Is Seidl's plan optimal for four particles with a Gaussian repulsion?

On a continuous line, the unit cells from x = 0 to 8 have constant densities ρ = A 0.1, B 0.3, C 0.65, D 0.95, E 0.95, F 0.65, G 0.3, H 0.1. Pairs at distance d repel with w = exp(−d²/20.25). V is the least mean repulsion of any plan, a joint distribution of the 4 positions with density ρ.

Bounds on V are rounded outwards (lower ones down, upper ones up), and percentages come from the printed numbers. Numbers after “at least” are rounded down, and those after “within” up, as is the constant κ.

With ∫xρ = 16 and ∫x²ρ ≈ 73.93, the mean d² of a pair is at most about (2/3)(73.93 − 256/4) = 6.62, which would need a fixed centre of mass. As w is falling and convex in d², V ≥ 4.326.

The running totals of ρ are 0.1, 0.4, 1.05, 2, 2.95, 3.6, 3.9, 4. Seidl's plan puts particles where they reach t, t + 1, t + 2 and t + 3, for t uniform in (0, 1), moving linearly through
t | positions | repulsion, at the unrounded positions
0 | 0, 2.92, 4, 5.08 | 4.074
0.05 | 0.5, 3, 4.05, 5.15 | 4.298
0.1 | 1, 3.05, 4.11, 5.23 | 4.524
0.4 | 2, 3.37, 4.42, 5.69 | 4.806
0.6 | 2.31, 3.58, 4.63, 6 | 4.806
0.9 | 2.77, 3.89, 4.95, 7 | 4.524
0.95 | 2.85, 3.95, 5, 7.5 | 4.298
1 | 2.92, 4, 5.08, 8 | 4.074
Integrating over t gives V ≤ 4.62147. The plan would be optimal if w were convex in d, but w is concave below d ≈ 3.18. The tangent at d = 5.05 stays under w down to 0, and using it on that stretch makes w convex and gives V ≥ 4.12481. The two differ because neighbours come within 1.06.

A plan on cell centres becomes a continuous one, with the same distances, when all particles slide together across their cells. This one gives V ≤ 4.598:
probability | cells | d | repulsion, rounded
0.1 | AEEE | 4, 4, 4, 0, 0, 0 | 0.454 + 0.454 + 0.454 + 1.000 + 1.000 + 1.000 = 4.362
0.05 | BEEE | 3, 3, 3, 0, 0, 0 | 0.641 + 0.641 + 0.641 + 1.000 + 1.000 + 1.000 = 4.923
0.25 | BEEF | 3, 3, 4, 0, 1, 1 | 0.641 + 0.641 + 0.454 + 1.000 + 0.952 + 0.952 = 4.640
0.2 | CCFF | 0, 3, 3, 3, 3, 0 | 1.000 + 0.641 + 0.641 + 0.641 + 0.641 + 1.000 = 4.564
0.25 | CDDG | 1, 1, 4, 0, 3, 3 | 0.952 + 0.952 + 0.454 + 1.000 + 0.641 + 0.641 = 4.640
0.05 | DDDG | 0, 0, 3, 0, 3, 3 | 1.000 + 1.000 + 0.641 + 1.000 + 0.641 + 0.641 = 4.923
0.1 | DDDH | 0, 0, 4, 0, 4, 4 | 1.000 + 1.000 + 0.454 + 1.000 + 0.454 + 0.454 = 4.362

For a lower bound, take any plan and round each coordinate up or down at random, independently and without bias, to a mesh of spacing h. That adds a variance of h²/6 on average, so if w″ ≤ κ the repulsion rises by at most κh²/6 for each pair, or κh² in all. Here w″ peaks at d² = 30.375, and κ = 0.0441 suffices. Whatever the plan, each cell's weight goes equally to its ends, giving node occupations m. So for any potential u on the nodes, the rounded plan costs at least the mesh bound, Σmu + min(repulsion − Σu), minimized over all their configurations. For h = 1, with an optimal u rounded:
x = 0, 1, 2, 3, 4, 5, 6, 7, 8: m = 0.05, 0.2, 0.475, 0.8, 0.95, 0.8, 0.475, 0.2, 0.05; u = 0, 0.513, 1.067, 1.483, 1.628, 1.497, 1.096, 0.541, 0.028
Rounded down, Σmu is 5.1702 and the minimum is −0.6834, with particles at 3, 3, 5 and 6.

Finer meshes, with upper bounds from sliding plans across cells of side h (the best of which stands for V in gap/V), give
h | nodes | mesh bound | κh², rounded up | V ≥ | V ≤ | gap/V | time
1 | 9 | 4.486 | 0.045 | 4.441 | 4.598 | 3.4% | 0.01 s
1/2 | 17 | 4.536 | 0.012 | 4.524 | 4.564 | 0.88% | 0.02 s
1/4 | 33 | 4.5483 | 0.0028 | 4.5455 | 4.5550 | 0.21% | 0.06 s
1/8 | 65 | 4.55144 | 0.00069 | 4.55075 | 4.55308 | 0.051% | 0.5 s
1/16 | 129 | 4.55219 | 0.00018 | 4.55201 | 4.55261 | 0.013% | 6 s

In the finest mesh plan, particles can coincide, and the centre of mass has variance 0.047, against 0.24 in Seidl's. A particle's mean distance to its nearest neighbour, by its cell, is (uncertified)
cell | A | B | C | D | E | F | G | H
Seidl's plan | 2.49 | 1.71 | 1.21 | 1.05 | 1.05 | 1.21 | 1.71 | 2.49
mesh plan | 4.00 | 2.43 | 0.71 | 0.36 | 0.36 | 0.71 | 2.43 | 4.00

The best of these bounds are 4.55201 ≤ V ≤ 4.55261, so Seidl's plan is too high by at least 1.5%. Changing the range in w = exp(−d²/s), and taking the better of the mesh h = 1/8 and the bounds from Seidl's plan:
s | V ≥ | V ≤ | Seidl's plan | which is
2.25 | 1.5505 | 1.5563 | 1.5563 | within 0.38%, but not proved optimal
6.25 | 3.00744 | 3.01177 | 3.04019 | too high by at least 0.94%
49 | 5.2931 | 5.2944 | 5.3448 | too high by at least 0.95%
182.25 | 5.7902 | 5.7907 | 5.8094 | too high by at least 0.32%